How small can Pa³⁺ be?

The protactinium ion Pa³⁺ has 88 electrons and a fixed nucleus, with H = Σᵢ(−½∇ᵢ² − 91/rᵢ) + W (continuum, nonrelativistic, atomic units), where W sums 1/rᵢⱼ over 3828 pairs. What do bounds on energies prove about ⟨Σrᵢ⟩, ⟨Σrᵢ²⟩ and ⟨Σ1/rᵢ²⟩ in an exact ground state, of energy E?

Bounds are rounded outwards (lower ones down, upper ones up), as are the two percentages that pin ⟨Σ1/rᵢ²⟩. The gap and percentages come from the printed numbers.

The Hartree–Fock determinant [Rn] 5f² ³H gives E ≤ −25005. So for an observable A and any number t, a lower bound L on H + tA gives, in the ground state, t⟨A⟩ ≥ L − E ≥ L + 25005. Smearing the 88 electrons to Gaussians of width s lowers their repulsion, and their difference from a screening charge (charges q shaped like exp(−r²/a²)) has a positive Coulomb energy. Dropping that square gives Onsager's inequality W ≥ Σᵢu(rᵢ) − D, with u(r) = maxₛ[Σq erf(r/√(a² + s²))/r − 1/(√(2π)s)] and D = ΣΣqq′/√(π(a² + a′²)). That leaves independent electrons, whose lowest levels we add up. At t = 0, (q, a) = (4, 0.024), (15.3, 0.088), (37.7, 0.27), (29.8, 0.88) gives D ≤ 9618.30 (the unrounded sum of self-energies near 266, 1061, 2100, 403 and cross terms near 757, 628, 153, 2292, 582, 1377). At a few radii, with one term for each Gaussian and the smeared electron's self-energy last, adding the terms as rounded:

r | best s | u(r) | screened charge 91 − ru
0.01 | 0.012 | 161 + 194 + 157 + 38 − 33 = 517 | 85.8
0.03 | 0.017 | 113 + 186 + 157 + 38 − 23 = 471 | 76.9
0.1 | 0.036 | 40.0 + 132.1 + 149.4 + 38.0 − 11.1 = 348.4 | 56.2
0.3 | 0.084 | 13.3 + 51.0 + 108.9 + 36.6 − 4.7 = 205.1 | 29.5
1 | 0.30 | 4.00 + 15.30 + 37.68 + 25.98 − 1.33 = 81.63 | 9.4
3 | 1.2 | 1.33 + 5.10 + 12.56 + 9.89 − 0.33 = 28.55 | 5.4

Lower bounds on the filled levels of −½∇² − 91/r + u are 1s² −3638.97, 2s² −635.16, 2p⁶ −615.98, 3s² −161.77, 3p⁶ −152.02, 3d¹⁰ −133.41, 4s² −42.15, 4p⁶ −37.59, 4d¹⁰ −28.99, 4f¹⁴ −17.01, 5s² −10.38, 5p⁶ −8.58, 5d¹⁰ −5.40, 6s² −2.66, 6p⁶ −2.16, 5f² −1.78, so E ≥ −15799.86 − 9618.30 ≥ −25419. That gap, 414 or 1.7% of the upper bound's size, gets divided by t, so t can't be small, while a large t distorts the atom.

The virial theorem puts the kinetic energy at T ≤ 25419. Hardy's inequality gives ⟨Σ1/rᵢ²⟩ ≤ 8T ≤ 203352. Filling oscillator shells, 2 × 1.5 + 6 × 2.5 + 12 × 3.5 + 20 × 4.5 + 30 × 5.5 + 18 × 6.5 = 432, gives ⟨Σrᵢ²⟩ ≥ 432²/2T ≥ 3.6. Filling hydrogenic ones gives ⟨Σ1/rᵢ⟩ ≤ 2√((2/2 + 8/8 + 18/18 + 32/32 + 28/50)T) ≤ 681, so ⟨Σrᵢ⟩ ≥ 88²/681 ≥ 11.3. Adding tA to the one-electron potential, and refitting the screening, gives, around the best t:

A | t | L | ⟨A⟩
Σ1/rᵢ² | −0.02 | −26385 | ≤ 69000
Σ1/rᵢ² | −0.05 | −28271 | ≤ 65320
Σ1/rᵢ² | −0.1 | −34445 | ≤ 94400
Σ1/rᵢ² | 0.03 | −24238 | ≥ 25566
Σ1/rᵢ² | 0.07 | −22993 | ≥ 28742
Σ1/rᵢ² | 0.15 | −21156 | ≥ 25660
Σrᵢ | 50 | −23681 | ≥ 26.4
Σrᵢ | 100 | −22194 | ≥ 28.1
Σrᵢ | 200 | −19518 | ≥ 27.4
Σrᵢ² | 50 | −24423 | ≥ 11.6
Σrᵢ² | 100 | −23717 | ≥ 12.8
Σrᵢ² | 200 | −22574 | ≥ 12.1

With the term 100r², (q, a) = (2.4, 0.018), (9.1, 0.06), (24.1, 0.16), (52.4, 0.41) gives D ≤ 11927.10 and, per electron, the lower bounds 1s² −3593.62, 2s² −592.63, 2p⁶ −573.26, 3s² −122.47, 3p⁶ −112.56, 3d¹⁰ −93.39, 4s² −2.40, 4p⁶ 2.17, 4d¹⁰ 10.76, 4f¹⁴ 22.30, 5s² 45.06, 5p⁶ 47.37, 5d¹⁰ 51.46, 5f¹⁰ 55.99, so H + tA ≥ −11789.40 − 11927.10 ≥ −23717. Hence ⟨Σrᵢ²⟩ ≥ (−23717 + 25005)/100 ≥ 12.8. Compared with t = 0, this filling has 8 more in 5f, with 2 fewer in 6s and 6 fewer in 6p.

With the term 100r, (q, a) = (2.6, 0.019), (9.7, 0.063), (27.1, 0.17), (48.7, 0.43) gives D ≤ 11974.10 and, per electron, the lower bounds 1s² −3589.62, 2s² −583.85, 2p⁶ −565.28, 3s² −107.47, 3p⁶ −98.05, 3d¹⁰ −80.02, 4s² 18.67, 4p⁶ 23.10, 4d¹⁰ 31.38, 4f¹⁴ 42.43, 5s² 66.29, 5p⁶ 68.50, 5d¹⁰ 72.45, 5f¹⁰ 77.09, so H + tA ≥ −10219.32 − 11974.10 ≥ −22194. Hence ⟨Σrᵢ⟩ ≥ (−22194 + 25005)/100 ≥ 28.1.

The term −0.05/r² lowers the effective l of s states to √(¼ − 0.1) − ½ = −0.11. Then (q, a) = (3.5, 0.02), (15.4, 0.081), (38.4, 0.27), (29.1, 0.86) gives D ≤ 9758.13 and, per electron, the lower bounds 1s² −4733.89, 2s² −745.07, 2p⁶ −642.15, 3s² −186.67, 3p⁶ −157.91, 3d¹⁰ −135.87, 4s² −48.58, 4p⁶ −38.88, 4d¹⁰ −29.37, 4f¹⁴ −17.15, 5s² −12.11, 5p⁶ −8.95, 5d¹⁰ −5.56, 6s² −3.16, 6p⁶ −2.39, 5f² −1.93, so H + tA ≥ −18512.60 − 9758.13 ≥ −28271. Hence ⟨Σ1/rᵢ²⟩ ≤ (−28271 + 25005)/(−0.05) ≤ 65320.

For comparison, per electron in the determinant's (not canonical) orbitals:

subshell | ⟨1/r²⟩ | ⟨r⟩ | ⟨r²⟩
1s | 16394 | 0.0166 | 0.000369
2s | 1858 | 0.0695 | 0.00566
2p | 621 | 0.0587 | 0.00416
3s | 435 | 0.173 | 0.0341
3p | 146 | 0.164 | 0.0312
3d | 85.4 | 0.142 | 0.0236
4s | 118 | 0.370 | 0.154
4p | 39.2 | 0.370 | 0.155
4d | 22.0 | 0.367 | 0.154
4f | 13.4 | 0.355 | 0.147
5s | 29.6 | 0.770 | 0.660
5p | 9.60 | 0.804 | 0.724
5d | 4.69 | 0.903 | 0.923
5f | 1.69 | 1.30 | 2.01
6s | 5.51 | 1.73 | 3.31
6p | 1.68 | 1.91 | 4.07
sum over all 88 | 43897 | 47.8 | 55.3

So ⟨Σ1/rᵢ²⟩, of which 1s supplies 75%, is pinned between 65% and 149% of the determinant's value. The bound on ⟨Σrᵢ⟩ reaches 59% (from T alone, 24%), and that on ⟨Σrᵢ²⟩, of which 6p supplies 44%, reaches 23% (from T alone, 6.5%). Neither gets an upper bound, since for t < 0 the energy is unbounded below.